Consistent marginals for the spin-1 compass bond-alternating chain with a field along x

Each cell n ∈ ℤ has spins aₙ and bₙ of length 1 (ħ = 1), and

H = Σₙ [aˣₙbˣₙ + 0.5 bᶻₙaᶻₙ₊₁ − 2 (aˣₙ + bˣₙ)].

Bound the ground-state energy per cell, e, by requiring a cluster's density matrix to look translation invariant.

Gaps and percentages come from the printed, rounded numbers.

On the consecutive sites a₁, b₁, a₂, b₂, a₃ (written a₁…a₃), sharing each term equally among its copies gives

K = (1/2) (aˣ₁bˣ₁ + aˣ₂bˣ₂) + (1/4) (bᶻ₁aᶻ₂ + bᶻ₂aᶻ₃) − (2/3) (aˣ₁ + aˣ₂ + aˣ₃) − bˣ₁ − bˣ₂,

whose translates add up to H. The lowest of the 243 levels of K is −3.038556. So e ≥ −3.038556 (bounds are verified and rounded outwards). Averaged over translations, the true state has the same reduced density matrix (marginal) on a₁b₁a₂ and a₂b₂a₃, and minimizing ⟨K⟩ under that condition raises the bound to −3.031757. To see what matters, each row below requires one more operator to have the same mean on all its copies in the cluster. Each was picked for its gain and simplicity, from up to 13 tried at that step.

operator | copies' means in the previous optimal density matrix | e ≥ | part of the full gain so far
aˣₙ | 1.000, 0.952, 0.988 | −3.031796 | 99%

The multipliers of these conditions add terms that cancel between translates. Rounded, they give the certificate

K′ = 0.5 aˣ₁bˣ₁ + 0.5 aˣ₂bˣ₂ + 0.25 bᶻ₁aᶻ₂ + 0.25 bᶻ₂aᶻ₃ − 0.5 aˣ₁ − aˣ₂ − 0.5 aˣ₃ − bˣ₁ − bˣ₂.

The lowest of the 243 levels of K′ is −3.031862. So e ≥ −3.031862. The last row's −3.031796 uses the multipliers before rounding, and the full −3.031757 uses all the conditions, in separate certificates.

Matrix-product states of bond dimension χ give e ≤ −3.03153 (χ = 2) and −3.031756 (χ = 4 to 32). The best product state found has −3.000000, so the correlation energy is about 0.031756. The table's three lower bounds impose no condition, equal means for the terms of H, and equal marginals. The gap from the third to −3.031756 is given relative to the correlation energy.

best cluster tried of each length | states | no condition | terms of H | marginals | gap | time
a₁b₁a₂ | 27 | −3.03198 | −3.031837 | −3.031793 | 0.12% | 0.4 s
a₁…b₂ | 81 | −3.068 | −3.031836 | −3.031791 | 0.11% | 0.08 s
a₁…a₃ | 243 | −3.038556 | −3.031771 | −3.031757 | 0.0031% | 0.9 s

Hence −3.031757 ≤ e ≤ −3.031756. The lower bound comes from the marginals on a₁…a₃, by a separate certificate that is not printed.

uncertified mean | optimum on 5 spins | trial state
aˣₙbˣₙ | 0.968 | 0.968
bᶻₙaᶻₙ₊₁ | −0.129 | −0.129
aˣₙ | 0.984 | 0.984
bˣₙ | 0.984 | 0.984

With coefficient g on O = aˣₙ + bˣₙ, equal marginals within a₁…a₃ and freshly optimized trial states with χ ≤ 16 give:

g | e ≥ | e ≤ | product state | gap | ⟨O⟩ at the optimum | in the trial state
−0.5 | −1.04772 | −1.04694 | −1.00000 | 1.7% | 0.080 | 0.075
−1 | −1.2902 | −1.2819 | −1.2500 | 26% | 1.057 | 1.065
−2 | −3.031757 | −3.031756 | −3.000000 | 0.0031% | 1.967 | 1.967
−3 | −5.015703 | −5.015702 | −5.000000 | 0.0064% | 1.992 | 1.992
−4 | −7.010441 | −7.010440 | −7.000000 | 0.0096% | 1.996 | 1.996